Band bottom of a rectangular array of quantum dots with plane group p2mg

A particle in the infinite continuum has H = −∇²/(4π²) + V. The cell is spanned by perpendicular vectors of lengths 1 and 0.8. With centres in fractional coordinates, V = −12 in discs of radius 0.07 centred at (1/4, 0.6) and (3/4, 0.4); V = −12 in discs of radius 0.15 centred at (1/4, 0) and (3/4, 0); and V = 0 elsewhere. Bound its least energy E₀.

Bounds are rounded outwards (lower ones down, upper ones up), and each term in a sum's upper bound is rounded up. Percentage widths come from the printed numbers.

The discs fill f = 2×π×0.07²/0.8 ≈ 0.038485 and 2×π×0.15²/0.8 ≈ 0.176715 of the cell. So ⟨V⟩ ≈ −2.5824, its variance is σ² ≈ 24.32, and −12 ≤ E₀ ≤ −2.58. Wave vectors are listed in the reciprocal basis, so exp(2πi G·r) is periodic for integers G = (h, j), and |G|² = h² + 1.5625j². The ground state is periodic, and every wave but the constant has kinetic energy t = |G|² ≥ 1. Temple's bound fails, since 1 − 12 doesn't exceed ⟨V⟩. Capping all those t at 1 lowers H to 1 + V minus the projector on the constant. So E is a lower bound if 1 + V − E is positive, with harmonic mean at least 1. At E = −11.23 that mean is 1/(0.038485/0.23 + 0.176715/0.23 + 0.7848/12.23) ≈ 1.0002.

The Fourier coefficients are V(G) = Σ V f F S, where F = 2J₁(x)/x at x = 2π|G| × radius, and S is the mean of exp(−2πi G·r) over the centres. Let w sum |V(G)|² over a set of equivalent G, so that by Parseval the w total σ². Among the first shells, it vanishes for (1, 0) and (3, 0). Off the constant, H ≥ t − 12, so by the Schur complement any E below −11 with Σ w/(t − 12 − E) ≤ ⟨V⟩ − E is a lower bound. Try E = −11.27, with F and w calculated from unrounded values:

G | count | t | x | F | S | w | w/(t − 0.73) ≤
(0, 1) | 2 | 1.5625 | 0.55, 1.18 | 0.963, 0.836 | −0.809, 1 | 3.997 | 4.802
(1, 1) | 4 | 2.5625 | 0.70, 1.51 | 0.939, 0.741 | 0.588, 0 | 0.260 | 0.142
(2, 0) | 2 | 4 | 0.88, 1.88 | 0.906, 0.617 | −1, −1 | 5.964 | 1.824
(2, 1) | 4 | 5.5625 | 1.04, 2.22 | 0.871, 0.497 | 0.809, −1 | 2.125 | 0.440
(0, 2) | 2 | 6.25 | 1.10, 2.36 | 0.856, 0.449 | 0.309, 1 | 2.311 | 0.419
(1, 2) | 4 | 7.25 | 1.18, 2.54 | 0.835, 0.384 | −0.951, 0 | 0.538 | 0.083

The remaining 9.125, or 38% of σ², has t ≥ 10.25 and adds at most 0.959. The total, 8.669, is under ⟨V⟩ − E ≥ 8.687, so E₀ ≥ −11.27, which is worse than −11.23.

Now keep all waves below t = Λ, and write [g] for a function's matrix in them. Schur's bound subtracts ([V²] − [V]²)/(Λ − 12 − E) from [V]. Capping the kinetic energy at Λ replaces [V] by [1/(Λ + V − E)]⁻¹ − Λ + E, since a positive g is at least [1/g]⁻¹. Either way, E is a lower bound if t plus that matrix has no eigenvalue below E.

waves | Λ | Ritz (upper) | Schur | capped | width/(⟨V⟩ − E₀) | time
1 | 1 | −2.58 | −13.28 | −11.23 | 151% | 3 ms
9 | 4 | −6.38 | −12.80 | −9.58 | 56% | 4 ms
23 | 10.25 | −7.68 | −9.77 | −8.68 | 17% | 4 ms
71 | 29 | −8.25 | −8.46 | −8.41 | 2.8% | 11 ms
199 | 80.6 | −8.307 | −8.343 | −8.340 | 0.58% | 48 ms
603 | 239 | −8.3170 | −8.3235 | −8.3233 | 0.11% | 0.6 s

So −8.3233 ≤ E₀ ≤ −8.3170. The table's percentages take ⟨V⟩ − E₀ as 5.7346. From 71 waves on, the width falls about as Λ^−1.5. The Ritz state has kinetic energy 2.6, and 0.052% and 91% of its weight in the two sets of discs, which fill 3.8% and 18%.

Second-order perturbation theory has Σw/t ≈ 2.558 + 0.101 + 1.491 + 0.382 + 0.370 + 0.074, plus at most 0.891. Its energy, in [−8.45, −7.55], isn't placed on either side of E₀ by these bounds.

At other strengths:

V scaled by | ⟨V⟩ | capped, one wave | E₀ from 199 waves
−1 | 2.58 | 0.20 | [0.825, 0.836]
0.25 | −0.65 | −2.29 | [−1.109, −1.105]
1 | −2.58 | −11.23 | [−8.340, −8.307]
4 | −10.33 | −47.22 | [−43.23, −43.06]